Weighted clusters for the transverse-field Ising antiferromagnet on the doubly decorated face-centred cubic lattice, J = (1, 1), h = 0.6

Spins 1/2 with Pauli matrices X, Y, Z sit on the infinite face-centred cubic lattice with two extra sites in a row on every bond. Its 3D cell has 13 sites (A, B1 to B12), and B11(−1,0,−1) is B11 shifted by (−1,0,−1) cells. Each cell's 18 bonds form two symmetry classes:
class 1, J₁ = 1: A–B1, A–B2, A–B3, A–B4, A–B5, A–B6, A–B7, A–B8, A–B9, A–B10, A–B11(−1,0,−1), A–B12 (making twelve-arm stars)
class 2, J₂ = 1: B1–B2(0,1,1), B3–B11, B4–B8(1,−1,0), B5–B12(0,0,1), B6–B7(0,−1,0), B9–B10(−1,0,0) (making dimers)
H = Σ J ZᵢZⱼ − h Σ Xᵢ counts each bond once, with h = 0.6. Bound the ground-state energy per site, e.

Bounds are rounded outwards (lower ones down, upper ones up). Unless stated otherwise, gaps and percentages come from the printed numbers.

Let z₁, z₂ be the means of ⟨ZZ⟩ over each class and x(A), x(B) those of ⟨X⟩ over each letter's sites. Then e = (12/13)z₁ + (6/13)z₂ − (3/65)x(A) − (36/65)x(B). A site's X term anticommutes with its half of its bonds, of norm 6 at an A site and 1 at a B site. Their squares add, so e ≥ −(1/13)√(0.6² + 6²) − (12/13)√(0.6² + 1²) ≥ −1.5404.

Any state bounds e from above. These repeat a unit along the given cell vectors, perhaps with commuting or disjoint gates on top, so that interval arithmetic can evaluate them on the infinite lattice.
optimized unit | repeated by | e ≤
26 unentangled spins | (1,0,0) (1,−1,1) (0,1,1) | −1.2563
26 spins with 36 commuting gates exp(−iθSᶻSᶻ), one a bond, in local axes | (1,0,0) (1,−1,1) (0,1,1) | −1.2759
one 15-site and one 11-site cluster | (1,0,0) (1,−1,1) (0,1,1) | −1.2759
one 15-site and one 11-site cluster joined by two 4-site gates | (1,0,0) (1,−1,1) (0,1,1) | −1.2759

For Anderson's cluster bound, spread one cell's total couplings, 12 for z₁, 6 for z₂, −0.6 for x(A) and −7.2 for x(B), over the matching terms in a cluster, to make an operator W. Averaged over its symmetry copies, ⟨W⟩ = 13e in the ground state, so e ≥ λ/13 for its lowest eigenvalue λ. The weights can be tuned, and other terms added with weights that cancel over equivalent places, since neither changes that average. These are six of 44 clusters tried with tuned weights, each the best trade-off of bound and simplicity in its size range, except IV, picked as a weaker contrast:
I, a class-2 bond with its two neighbours: B1, B2(0,1,1), A, A(0,1,1)
II, a class-2 bond with its two neighbours and two further sites: B1, B2(0,1,1), A, A(0,1,1), B2, B1(0,1,1)
III, a 9-site ring: A, B5, B12(0,0,1), A(0,0,1), B2(0,0,1), B1(0,−1,0), A(0,−1,0), B7(0,−1,0), B6
IV, a class-2 bond with its two neighbours and six further sites: B1, B2(0,1,1), A, A(0,1,1), B2, B1(0,1,1), B1(0,−1,−1), B2(0,2,2), A(0,−1,−1), A(0,2,2)
V, a 9-site ring with two of its 30 neighbours: A, B5, B12(0,0,1), A(0,0,1), B2(0,0,1), B1(0,−1,0), A(0,−1,0), B7(0,−1,0), B6, B8(0,−1,0), B9
VI, a 9-site ring with three of its 30 neighbours: A, B5, B12(0,0,1), A(0,0,1), B2(0,0,1), B1(0,−1,0), A(0,−1,0), B7(0,−1,0), B6, B9, B8(0,−1,0), B11(−1,0,0)

The table has certified lower bounds on e, with the number of free weights in brackets. The gap is from a row's best bound to the best trial state's energy, relative to that energy's magnitude, 1.2759.
cluster | sites | bonds by class | equal weights | tuned weights | added pair terms | added three-site terms | gap | seconds
I | 4 | 2+1 | −1.4693 | none free | none free | none free | 15% | <0.1
II | 6 | 4+1 | −1.4909 | −1.4690 (2) | −1.4689 (4) | −1.4689 (6) | 15% | 0.2
III | 9 | 6+3 | −1.2884 | none free | none free | none free | 0.98% | 0.1
IV | 10 | 6+3 | −1.4691 | −1.4689 (6) | −1.4689 (30) | −1.4689 (148) | 15% | 1
V | 11 | 8+3 | −1.3171 | −1.2857 (8) | −1.2783 (67) | not run | 0.19% | 4
VI | 12 | 9+3 | −1.3295 | −1.2851 (2) | −1.2780 (16) | not run | 0.16% | 5
On VI, tuned weights close 83% of the gap from −1.3295 and added pair terms 13%. The 9 sites of III beat the 10 of IV by 0.1805.

Number the sites of V from 1 to 11. Each row's terms share its weight evenly.
for | terms | equal weight | mean in a ground state of that W | tuned weight
z₁ | 1–2, 6–7 | 3 | −0.710 | 4.02
z₁ | 1–9, 7–8 | 3 | −0.816 | 3.99
z₁ | 1–11, 7–10 | 3 | −0.843 | 0.16
z₁ | 3–4, 4–5 | 3 | −0.639 | 3.83
z₂ | 2–3, 5–6 | 4 | −0.733 | 4.01
z₂ | 8–9 | 2 | −0.831 | 1.99
x(A) | 1, 7 | −0.4 | 0.189 | −0.55
x(A) | 4 | −0.2 | 0.460 | −0.05
x(B) | 2, 6 | −1.8 | 0.461 | −2.41
x(B) | 3, 5 | −1.8 | 0.486 | −2.39
x(B) | 8, 9 | −1.8 | 0.369 | −2.4
x(B) | 10, 11 | −1.8 | 0.535 | 0
Equal weights let z₁ be −0.843 on 1–11 but −0.639 on the equivalent 3–4. Tuning gives these two terms the weights 0.080 and 1.9, and both means become −0.766 in a mixture of the tuned W's lowest states. With these rounded weights, interval Cholesky factorization proves W ≥ −16.7174, so e ≥ −1.2860. The table's −1.2857 comes from a separate certificate, with the weights tuned to seven decimals.

That optimum still tells apart operators that the lattice makes equivalent. Added terms equalize the sets (a), (b) and (c) in turn, each the best of up to four tried, using eleven of the 59 further free weights.
set | added terms | mean just before its turn | weight
(a) | Z₂Z₅, Z₃Z₆ | −0.297 | 0.78
(a) | Z₂Z₈, Z₆Z₉ | −0.304 | 0.63
(a) | Z₅Z₈, Z₃Z₉ | −0.304 | 0.58
(a) | Z₅Z₁₀, Z₃Z₁₁ | −0.423 | −1.01
(a) | Z₈Z₁₁, Z₉Z₁₀ | −0.463 | −0.98
(b) | Y₁Y₂, Y₆Y₇ | 0.092 | −0.1
(b) | Y₁Y₉, Y₇Y₈ | 0.093 | −0.11
(b) | Y₁Y₁₁, Y₇Y₁₀ | 0.234 | 0.15
(b) | Y₃Y₄, Y₄Y₅ | 0.151 | 0.06
(c) | Y₂Y₅, Y₃Y₆ | 0.011 | 0.15
(c) | Y₂Y₈, Y₆Y₉ | 0.009 | 0.13
(c) | Y₅Y₈, Y₃Y₉ | 0.009 | 0.13
(c) | Y₅Y₁₀, Y₃Y₁₁ | −0.031 | −0.21
(c) | Y₈Y₁₁, Y₉Y₁₀ | −0.020 | −0.2
The twelve earlier weights are now 3.9, 3.91, 2.05, 2.14, 3.56, 2.44, −0.54, −0.06, −2.52, −1.69, −2.67, −0.32. With this rounding, W ≥ −16.6305, so e ≥ −1.2793, a gain of 0.0067. With unrounded weights, the three steps bring 81%, 11% and 8% of the gain. The table's −1.2783 comes from a separate certificate, with all 67 free weights tuned to seven decimals.

The best lower bound is the table's entry for VI with added pair terms, whose certificate isn't printed. So −1.2780 ≤ e ≤ −1.2759. Diagonalizing 13 sites with periods (1,0,0) (0,1,0) (0,0,1) gives an uncertified −0.8977, which the upper bound rules out for the infinite lattice.

Retuning cluster V, without added terms, at other values of h gives these bounds, beside its uncertified means:
h | e ≥ | z₁ | z₂ | x(A) | x(B)
0 | −1.0770 | −0.76 | −0.82 | 0.004 | 0.0003
0.2 | −1.1305 | −0.81 | −0.69 | 0.18 | 0.32
0.4 | −1.2002 | −0.79 | −0.68 | 0.23 | 0.40
0.8 | −1.3867 | −0.73 | −0.61 | 0.34 | 0.56
1 | −1.5025 | −0.68 | −0.56 | 0.40 | 0.63
1.4 | −1.7739 | −0.58 | −0.45 | 0.54 | 0.75
Used as a trial state at another h, the original ground state has energy e + (−(1/13)x(A) − (12/13)x(B))(h − 0.6), which can't be below that row's bound. Since e ≤ −1.2759, h = 0.8 gives (1/13)x(A) + (12/13)x(B) ≤ (−1.3867 + 1.2759)/(−0.2) ≤ 0.554 and h = 0.4 gives (1/13)x(A) + (12/13)x(B) ≥ (−1.2002 + 1.2759)/0.2 ≥ 0.378.